Rydberg blockade on a 21-site patch of the kagome lattice, at detuning Δ = 6

21 atoms sit on a triangular grid of spacing 1 (dots are empty):
 .   .   1   .   .   .
   .   2   3   4   5
 .   6   .   7   .   8
   9  10  11  12  13
14   .  15   .  16   .
  17  18  19  20   .
 .   .   .  21   .   .
A radius of 1.3 blockades 32 pairs. No such pair may be doubly excited. In units of half the Rabi frequency, H = −Σ σˣᵢ − Δk on the allowed configurations, where k counts excited atoms and Δ = 6. Bound the lowest energy E₀.

Bounds, including those on Hψ/ψ, ⟨k⟩ and the cliques' levels, are rounded outwards (lower ones down, upper ones up) unless marked ≈. Widths come from the printed bounds.

Keeping the blockade only inside the cliques {1,2,3}, {4,5}, {6,9,10}, {7,11}, {8}, {12,13,16}, {14,17}, {15,18,19}, {20,21} enlarges the space, which can only lower the energy. Each clique is then a superatom whose drive grows as √size, with lowest level −(6 + √(36 + 4×3))/2 > −6.465, −(6 + √(36 + 4×2))/2 > −6.317 and −(6 + √(36 + 4×1))/2 > −6.163, so E₀ ≥ −4×6.465 − 4×6.317 − 6.163 = −57.291.

Off-diagonal elements are ≤ 0, so E₀ ≥ min Hψ/ψ for any ψ > 0 (Barta). The N(k) configurations with k excitations leave at most F(k) atoms free to be excited. Take ψ = 2.7ᵏ. Then Hψ/ψ (last column) is lowest for an excited set that leaves the most free:
k | N | such a set | its free atoms | F | −k/2.7 − 6k − 2.7F ≥
0 | 1 | {} | {1…21} | 21 | −56.7
1 | 21 | {1} | {4…21} | 18 | −54.98
2 | 178 | {1,4} | {6,8…21} | 15 | −53.25
3 | 786 | {1,4,8} | {6,9,10,11,12,14…21} | 13 | −54.22
4 | 1945 | {1,4,6,8} | {11,12,14…21} | 10 | −52.49
5 | 2697 | {1,4,6,8,14} | {11,12,15,16,18,19,20,21} | 8 | −53.46
6 | 1976 | {1,4,6,8,11,14} | {16,18,19,20,21} | 5 | −51.73
7 | 665 | {1,4,6,8,11,14,16} | {18,19,21} | 3 | −52.7
8 | 77 | {1,4,6,8,11,14,16,18} | {21} | 1 | −53.67
9 | 1 | {1,4,6,8,11,14,16,18,21} | {} | 0 | −57.34
So this ψ gives E₀ ≥ −57.34. From above, ψ = 49ᵏ weights the rows by N×2401ᵏ, mostly k = 8 (3.11%) and k = 9 (96.88%). The unrounded weights give ⟨k⟩ ≥ 8.968, so E₀ ≤ −(6 + 2/49)⟨k⟩ ≤ −54.17.

Now let ψ be any function of k. Barta gives E₀ ≥ −55.62 if every ratio r(k) = ψ(k+1)/ψ(k) has F(k)r(k) ≤ 55.62 − 6k − k/r(k−1). Rounding each down:
  r(0) = 55.62/21 → 2.648
  r(1) = (55.62 − 6 − 1/2.648)/18 → 2.735
  r(2) = (55.62 − 12 − 2/2.735)/15 → 2.859
  r(3) = (55.62 − 18 − 3/2.859)/13 → 2.813
  r(4) = (55.62 − 24 − 4/2.813)/10 → 3.019
  r(5) = (55.62 − 30 − 5/3.019)/8 → 2.995
  r(6) = (55.62 − 36 − 6/2.995)/5 → 3.523
  r(7) = (55.62 − 42 − 7/3.523)/3 → 3.877
  r(8) = (55.62 − 48 − 8/3.877)/1 → 5.556
and finally 55.62 − 54 − 9/5.556 ≈ 0.00013 ≥ 0. This is a tridiagonal eigenproblem with squared off-diagonals (k+1)F(k) = 21, 36, 45, 52, 50, 48, 35, 24, 9. Rayleigh's upper bound replaces F(k) by its mean (k+1)N(k+1)/N(k), giving 21, 2²×178/21 ≈ 33.9, 3²×786/178 ≈ 39.7, 4²×1945/786 ≈ 39.6, 5²×2697/1945 ≈ 34.7, 6²×1976/2697 ≈ 26.4, 7²×665/1976 ≈ 16.5, 8²×77/665 ≈ 7.41, 9²×1/77 ≈ 1.05.

Or each excited atom brings its own factor:
atoms | neighbours | factor | true occupation ≈
1, 21 | 1: {2,3} | 5.12 | 0.97
5, 17 | 5: {4,8} | 1.02 | <0.0001
8, 14 | 8: {5,13} | 5.14 | 0.97
2, 20 | 2: {1,3,6} | 1.09 | <0.0001
4, 18 | 4: {3,5,7} | 5.14 | 0.97
6, 16 | 6: {2,9,10} | 5.13 | 0.97
9, 13 | 9: {6,10,14} | 1.02 | <0.0001
3, 19 | 3: {1,2,4,7} | 0.24 | <0.0001
7, 15 | 7: {3,4,11,12} | 0.99 | <0.0001
10, 12 | 10: {6,9,11,15} | 0.39 | <0.0001
11 | 11: {7,10,12,15} | 5.14 | 0.97
Of the 8347 configurations, none is worse than the first of these three:
  {2,4,8,9,11,16,17,19} excited, none free: −48 − 1/1.09 − 3/5.14 − 2/1.02 − 1/5.13 − 1/0.24 ≥ −55.824
  {2,5,7,9,13,15,17,20} excited, none free: −48 − 2/1.09 − 4/1.02 − 2/0.99 ≥ −55.777
  {2,4,8,9,12,15,17,20} excited, none free: −48 − 2/1.09 − 2/5.14 − 2/1.02 − 1/0.39 − 1/0.99 ≥ −55.759
So E₀ ≥ −55.824, against −57.34 with one factor.

Barta's and Rayleigh's bounds, each optimized separately, with parameters counted after symmetry and widths relative to the 1.46177 that driving provably gains below −54:
  ψ(k), from the two tridiagonal eigenvalues (9 parameters): [−55.6197, −54.1902], 97.8%
  a factor per excited atom (11 parameters, 0.1 s): [−55.7525, −55.4617], 20%
  × a function of k (19 parameters, 0.1 s): [−55.4877, −55.4617], 1.8%
  × a factor per free atom (29 parameters, 1 s): [−55.46216, −55.46177], 0.027%
  × pair factors at distance 2 in the blockade graph (44 parameters, 2 s): [−55.46201, −55.46177], 0.016%
  eigenvector (all 8347 configurations): [−55.46178, −55.46177]

With 44 parameters, the ψ found by minimizing ⟨H⟩ has min Hψ/ψ ≈ −58.70, while Barta's best ψ has ⟨H⟩ ≈ −55.461724.

Eigenvectors also give E₀ ≥ −53.2721 at Δ = 5.75 and −57.656 at 6.25. By concavity in Δ, the ground state's ⟨k⟩ lies between 4(55.46177 − 53.2721) = 8.75868 and 4(57.656 − 55.46177) = 8.77692. So a measurement finds the one maximum independent set with probability ≥ ⟨k⟩ − 8 ≥ 0.75868 (numerically 0.79).